Barta's bound for the Heisenberg model on an 8-site fragment of the honeycomb lattice

For 8 spins 1/2, H = Σ Sᵢ·Sⱼ over 7 bonds: 1–4, 2–3, 3–5, 4–6, 5–6, 6–7, 7–8. Bound the lowest energy E with total Sᶻ = 0, and the step from E to the lowest energy with Sᶻ = 1.

Bounds are rounded outwards (lower ones down, upper ones up) unless marked “about”. Errors and the step's range come from the printed bounds.

Rotating the sublattice {1,3,6,8} by π about z (Marshall) makes every exchange element −1/2, so E ≥ min Hψ/ψ for any ψ > 0 on the 70 configurations with 4 spins down. By Lieb–Mattis the ground state has spin (4 − 4)/2 = 0, so E is its energy. If a counts antiparallel bonds, ψ = 1 has Hψ/ψ = 1.75 − a. As a is at most 7 and averages 7×2×4×4/(8×7) = 4, −5.25 ≤ E ≤ −2.250.

Take ψ = tᵃ with t = 1.39. Exchanging an antiparallel bond's spins adds −½t^(the change in a) to the diagonal energy. The worst configuration at each a:
a | configurations | down spins of the worst | Hψ/ψ
7 | 2 | {2,4,5,7} | −1.75 − ½(3t⁻¹ + t⁻² + 3t⁻³) ≥ −3.647
6 | 6 | {1,2,5,7} | −1.25 − ½(t + 4t⁻¹ + t⁻²) ≥ −3.643
5 | 16 | {1,3,5,7} | −0.75 − ½(3t + 2t⁻¹) ≥ −3.555
4 | 22 | {2,4,6,7} | −0.25 − ½(t³ + 3t) ≥ −3.678
3 | 14 | {3,4,5,6} | 0.25 − ½(t³ + 2t) ≥ −2.483
2 | 10 | {1,2,3,4} | 0.75 − ½(t³ + t²) ≥ −1.559
So E ≥ −3.678. Raising t worsens the row a = 4, and lowering it a = 7. Numerically, those values of a hold 11% and 26% of the true state's weight.

For comparison, H is the sum of the stars of 1, 2 and 3 bonds around {1,3,6,8}, with the minima −(1 + 2)/4, −(2 + 2)/4 and −(3 + 2)/4, so E ≥ −2×0.75 − 1 − 1.25 = −3.75.

The eigenvector certifies −3.36086 ≤ E ≤ −3.36085. Barta's and Rayleigh's bounds, each optimized, with parameters counted after symmetry and errors relative to that upper end:
  tᵃ (1 parameter): −3.658 (8.8%) and −3.182 (5.3%)
  a factor per bond (5 parameters): −3.485 (3.7%) and −3.347 (0.41%)
  + pairs at distance 2 (10 parameters): −3.442 (2.4%) and −3.3533 (0.22%)
  + all pairs (12 parameters): −3.379 (0.54%) and −3.36039 (0.014%)
Rayleigh's best t is about 1.738, and at its unrounded value Barta's bound is about −5.5.

With 3 spins down, such functions give [−2.985, −2.9368]. So by them alone the singlet–triplet gap lies between −2.985 + 3.36039 = 0.37539 and −2.9368 + 3.379 = 0.4422. That sector's eigenvector certifies [−2.93820, −2.93819], and the two eigenvectors narrow the difference to [0.42265, 0.42267].